A biaxial molecular magnet of spin 9/2 in a field along its easy axis: bounds from sums of squares

A giant spin has the anisotropy D S_z² + E′(S_x² − S_y²), with D = −1 and E′ = −0.1, so that z is its easy axis and y its hard one. The Zeeman field is (0, 0, 1). On the 10 states of S = 9/2, with [S_x, S_y] = iS_z,
H = −0.1 S_x² + 0.1 S_y² − S_z² − S_z.
Bound the lowest eigenvalue E.

Bounds are rounded outwards (lower ones down, upper ones up). Gaps and percentages come from the printed numbers, unless stated otherwise.

A coherent state along the unit vector n has ⟨S_x²⟩ = 18 n_x² + 2.25, so ⟨H⟩ = −1.8 n_x² + 1.8 n_y² − 18 n_z² − 4.5 n_z − 2.25. At n = (0, 0, 1), E ≤ −24.7500. At the unrounded minimum the curvatures of ⟨H⟩/S are 8.200 and 9.800, so harmonic fluctuations would lower its −24.75000 by (√9.800 − √8.200)²/4, to −24.76781 (uncertified). With m the projection on the unrounded best n, the states m = 7/2 and 5/2 lie 9.00 and 16.0 above m = 9/2, and |⟨9/2|H|5/2⟩| ≈ 0.600. Mixing m ≥ 5/2 gives E ≤ −24.77246 and m ≥ 1/2 gives E ≤ −24.77254.

Berezin–Lieb. H is an integral over coherent-state projectors, which resolve the identity, of a function found by S_x → 5.5 n_x and S_x² → 5.5·6 n_x² − 2.75. So E is at least that function's minimum on the sphere. The function is −3.3 n_x² + 3.3 n_y² − 33 n_z² − 5.5 n_z + 2.75. Adding 35.739 (n² − 1) and completing squares, E ≥ 2.75 − 35.739 − 2.75²/2.739 ≥ −35.7501.

Real squares. Adding 1.1 times the Casimir S_x² + S_y² + S_z² = 24.75 gives H + 27.225 = S_x² + 1.2 S_y² + 0.1 S_z² − S_z. Completing each square, E ≥ −27.225 − 0.5²/0.1 ≥ −29.7250. Equality would need the sharp values S_x = 0, S_y = 0 and S_z = 5, against ΔS_x ΔS_y ≥ |⟨S_z⟩|/2 = 2.5.

Complex squares are positive too, and bring in the commutators:
A = 0.90051 S_x + 0.9955 iS_y, A†A = 0.8109182601 S_x² + 0.99102025 S_y² − 0.896457705 S_z,
B = 0.00051 S_z − 0.00225, B†B = 0.0000002601 S_z² − 0.000002295 S_z + 0.0000050625.
With 1.00051 times the Casimir,
H + 24.7626225 = 0.90051 S_x² + 1.10051 S_y² + 0.00051 S_z² − S_z = A†A/0.90051 + B†B/0.00051 + r S_y² − 0.00225²/0.00051,
where r = 1.10051 − 0.9955²/0.90051 ≈ 1.1×10⁻⁸ > 0. So E ≥ −24.7626225 − 0.00225²/0.00051 ≥ −24.772549.

Diagonalization gives E ≤ −24.772542, which is about 0.0225 below the best coherent state's −24.75000. Gaps are shares of that 0.0225. The harmonic estimate is too high by 21%. The best sums of squares of polynomials of degree d in the spin give these bounds, beside the (uncertified) moments of their dual solutions. Each row has its own certificate, which isn't printed, so d = 1 can beat the rounded squares above.
d | operators | E ≥ | gap | ⟨S_x²⟩ | ⟨S_y²⟩ | ⟨S_z²⟩ | ⟨S_z⟩ | time
1 | 4 | −24.772546 | 0.018% | 2.49 | 2.03 | 20.23 | 4.50 | 30 ms
2 | 9 | −24.772543 | 0.0044% | 2.49 | 2.03 | 20.23 | 4.50 | 60 ms
exact | – | −24.772543 | – | 2.49 | 2.03 | 20.23 | 4.50 | –

For other spins, with the linear terms multiplied by S/4.5, the energy, that scale and each method's gap are below. The row S = 9/2 uses the figures above, and the others unrounded ones.
S | E ≤ | scale | Berezin–Lieb | real squares | d = 1 | d = 2
2 | −4.9012 | 0.0123 | 44070% | 17747% | 8914% | 9.6%
9/2 | −24.7725 | 0.0225 | 48789% | 22011% | 0.018% | 0.0044%
9 | −99.0425 | 0.0426 | 49216% | 23322% | 0.60% | ≤0.01%
18 | −396.0830 | 0.0831 | 49263% | 23947% | 0.43% | ≤0.01%